The ground-state spin of Mn₁₁ as an elongated pentagonal pyramid

Sites 1…5 are Mn³⁺ (s = 2); sites 6…11 are Mn⁴⁺ (s = 3/2). H = Σ J Sᵢ·Sⱼ over 20 bonds (model values, cm⁻¹):
J = 60 on 1–6, 1–11, 2–7, 2–11, 3–8, 3–11, 4–9, 4–11, 5–10, 5–11
J = 10 on 1–2, 1–5, 2–3, 3–4, 4–5, 6–7, 6–10, 7–8, 8–9, 9–10
Without diagonalizing, which total spin from 0 to 19 has the least energy E(S)? M is the total Sᶻ.

Bounds are rounded outwards (lower ones down, upper ones up). Differences and the percentage come from the printed bounds.

Lieb–Mattis fails on the loop 1–2–11–1, with its 3 antiferromagnetic bonds. A best collinear state turns 6…11 down and frustrates 10 bonds, for an energy −2112.5 + 2×312.5 = −1487.5 and |M| = 1. A matrix-product state certifies E(1) ≤ −1999.7. Any sector with a lower bound above that is out.

Split H − 180M into solvable pieces, whose minima add up to a lower bound. S(A) sums the spins on the sites A, and a ⊗ b → c gives the sizes of two spins and of their sum. M′ is a piece's own M:
  52 S₁·S₆ − 124M′ is least at 2 ⊗ 3/2 → 3/2: 52×(−3) − 124×(3/2) = −342; likewise S₂·S₇, S₃·S₈, S₄·S₉ and S₅·S₁₀
  10 S₆·S₇ − 20M′ is least at 3/2 ⊗ 3/2 → 1: 10×(−2.75) − 20×1 = −47.5; likewise S₆·S₁₀, S₇·S₈, S₈·S₉ and S₉·S₁₀
  8 S₁·S(6,11) − 16M′ is least at 2 ⊗ 3 → 1: 8×(−8) − 16×1 = −80; likewise S₂·S(7,11), S₃·S(8,11), S₄·S(9,11) and S₅·S(10,11)
  32 S₁₁·S(1…5) is least at 3/2 ⊗ 10 → 17/2: 32×(−16.5) = −528
  5 S(1,2,11)² − 20M′ is least at spin 3/2: 5×3.75 − 20×(3/2) = −11.25; likewise S(1,5,11)², S(2,3,11)², S(3,4,11)² and S(4,5,11)²
Bonds in several pieces get their full J: 52 + 8 = 60 on 1–6; 32 + 2×10 + 8 = 60 on 1–11 (and bonds equivalent by symmetry). The pieces' fields total 124 + 2×20 + 16 = 180 on 1…10; 5×20 + 5×16 = 180 on 11. Subtract the squares' s(s+1) terms, 393.75. The sum is −5×342 − 5×47.5 − 5×80 − 528 − 5×11.25 − 393.75 = −3325.5, so at M = S, E(S) ≥ −3325.5 + 180S. That reaches −1999.7 at S ≈ 7.37, and excludes S ≥ 8.

A moment bound minimizes ⟨H⟩ requiring only ⟨O†O⟩ ≥ 0 for spin polynomials O of a given degree (at degree 3, scalars and vectors on connected sites), and that S² acts as S(S+1) in the moments used. Optimality adds two facts about a sector's lowest state: ⟨[H, Sᵢ·Sⱼ×Sₖ]⟩ = 0, and ⟨[O, [H, O]]⟩ ≥ 0 for O = Σ c Sᵢ·Sⱼ. Certified bounds on E(S) (costs are for S = 1), with a dash where one wasn't run:
S | multiplets | degree 1 (9 moments, <0.1 s) ≥ | degree 2 (189, 0.1 s) ≥ | + optimality (189, 0.2 s) ≥ | + degree 3 (1282, 2 s) ≥ | trial ≤
0 | 31,781 | −2389.6 | −1985.2 | −1980.5 | −1963.9 | −1953.1
1 | 90,580 | −2430.2 | −2020.6 | −2017.1 | −2002.4 | −1999.7
2 | 136,215 | −2423.9 | −2002.5 | −1994.3 | −1974.5 | −1951.1
3 | 163,310 | −2393.3 | −1956.3 | – | – | –
4 | 170,489 | −2342.3 | −1891.2 | – | – | –
5 | 160,197 | −2272.9 | −1808.0 | – | – | –
6 | 137,555 | −2186.2 | −1707.3 | – | – | –
7 | 108,725 | −2083.1 | −1589.7 | – | – | –
The spins not listed are already excluded.

Degree 1 removes none; degree 2 removes S = 0 and 3 to 7; optimality removes S = 2. E(1) is enclosed to 2.7 cm⁻¹ (0.14% of 1999.7). So the ground state has S = 1, as the collinear state suggests. The lowest level of another spin lies between −1974.5 + 1999.7 = 25.2 and −1953.1 + 2002.4 = 49.3 cm⁻¹ higher.

Uncertified mean ⟨Sᶻᵢ⟩ at M = S = 1 in the last relaxation (trial state in brackets): 0.82 (0.84) on {1…5}, −0.47 (−0.49) on {6…10}, −0.74 (−0.75) on {11}. Over all sites they add up to M, apart from rounding.